Ranking 5 shapes of H₅⁴⁺

Shape I: Sites 1–5 are fixed at (0,1,0), (1,0,0), (2,1,0), (2,2,1) and (3,1,1), in units of 1.1/√2.
Shape II: Sites 1–5 are fixed in the xy plane at (0,1), (1,0), (3,0), (4,1) and (6,1), with x in units of 0.55 and y in units of 0.55√3.
Shape III: Sites 1–5 are fixed in the xy plane at (0,0), (1,1), (3,1), (5,1) and (7,1), with x in units of 0.55 and y in units of 0.55√3.
Shape IV: Sites 1–5 are fixed at (0,1,1), (0,2,0), (1,0,1), (1,1,2) and (2,2,2), in units of 1.1/√2.
Shape V: Sites 1–5 are fixed at (0,1,1), (1,0,0), (1,0,1), (1,1,1) and (2,1,1), in units of 1.1.
Each site holds a proton. An electron in ℝ³ has H = −½Δ − Σ Zᵢ/rᵢ in atomic units, Zᵢ being the 5 charges and rᵢ its distances to them. How do I, II, III, IV and V rank by the ground energy E, and by E + U with the nuclear repulsion U?

Bounds are rounded outwards (lower ones down, upper ones up). Differences and the percentage come from the printed bounds.

First, each one's point group, its repulsion, and the upper bound from an atomic orbital exp(−Zᵢrᵢ) on the best site:
I (C₁): U = 5/1.1 + 1/√2.42 + 3/√3.63 + 1/√6.05 is in [7.1694, 7.1695]. Site 3 feels the potential 3/1.1 + 1/1.56 ≈ 3.37, and gives E ≤ −3.16.
II (Cs): U = 4/1.1 + 3/√3.63 + 1/2.2 + 1/√8.47 + 1/3.3 is in [6.3121, 6.3122]. Site 3 feels the potential 2/1.1 + 2/1.91 ≈ 2.87, and gives E ≤ −2.87.
III (Cs): U = 4/1.1 + 1/√3.63 + 2/2.2 + 1/√8.47 + 1/3.3 + 1/√15.73 is in [5.9690, 5.9691]. Site 3 feels the potential 2/1.1 + 1/1.91 + 1/2.2 ≈ 2.80, and gives E ≤ −2.82.
IV (Cs): U = 5/1.1 + 4/√3.63 + 1/2.2 is in [7.0994, 7.0995]. Site 1 feels the potential 3/1.1 + 1/1.91 ≈ 3.25, and gives E ≤ −3.08.
V (Cs): U = 4/1.1 + 3/√2.42 + 2/√3.63 + 1/2.2 is in [7.0691, 7.0692]. Site 4 feels the potential 3/1.1 + 1/1.56 ≈ 3.37, and gives E ≤ −3.16.

By Lieb's monotonicity theorem, E can't fall if none of the 10 distances shrinks.
E(I) ≤ E(II): going from one to the other stretches R₁₃ from 1.56 to 1.91, R₁₄ from 1.91 to 2.2, R₁₅ from 2.46 to 3.3, R₂₅ from 1.91 to 2.91 and R₃₅ from 1.1 to 1.91.
E(II) ≤ E(III): going from one to the other stretches R₁₄ from 2.2 to 2.91, R₁₅ from 3.3 to 3.97, R₂₄ from 1.91 to 2.2, R₂₅ from 2.91 to 3.3 and R₃₅ from 1.91 to 2.2.
E(IV) ≤ E(II): sending IV's sites 1–5 to II's 2, 1, 3, 4, 5 stretches R₁₄ from 1.1 to 1.91, R₁₅ from 1.91 to 2.91, R₂₄ from 1.91 to 2.2 and R₂₅ from 2.2 to 3.3.

Write E = −k²/2. Relative to −½Δ + k²/2, each k/rᵢ has the eigenvalue 1/n on the nth shell of Sturmians (hydrogen orbitals with exponent k) about its site. Raising these to 1/(N+1) past shell N can only strengthen the attraction, and dropping them only weaken it, so finite matrices enclose E (Birman–Schwinger). The table has these enclosures, and how many of the 10 pairs they order.
N | I | II | III | IV | V | by E | by E+U | time
2 | [−3.97, −2.98] | [−3.71, −2.54] | [−3.62, −2.32] | [−3.98, −2.98] | [−3.95, −3.00] | 0 | 0 | 60 ms
4 | [−3.781, −3.703] | [−3.42, −3.26] | [−3.25, −3.02] | [−3.795, −3.720] | [−3.801, −3.745] | 7 | 8 | 80 ms
6 | [−3.768, −3.748] | [−3.387, −3.355] | [−3.209, −3.161] | [−3.782, −3.762] | [−3.789, −3.773] | 8 | 10 | 0.2 s
9 | [−3.7628, −3.7565] | [−3.3806, −3.3718] | [−3.200, −3.187] | [−3.7772, −3.7709] | [−3.7850, −3.7791] | 10 | 10 | 2.0 s

With the best bounds above, the differences in E are IV − V in [0.001, 0.015], I − IV in [0.008, 0.021], II − I in [0.375, 0.391] and III − II in [0.171, 0.194]. So V < IV < I < II < III. The widest enclosure is 2.2% of the least difference between V and III, 0.5791. Despite a smaller U, IV binds the electron better than I, V binds the electron better than I and V binds the electron better than IV. The single orbitals wrongly put I below IV. The differences in E + U are II − III in [0.149, 0.172], V − II in [0.343, 0.359], IV − V in [0.032, 0.045] and I − IV in [0.078, 0.091]. So III < II < V < IV < I.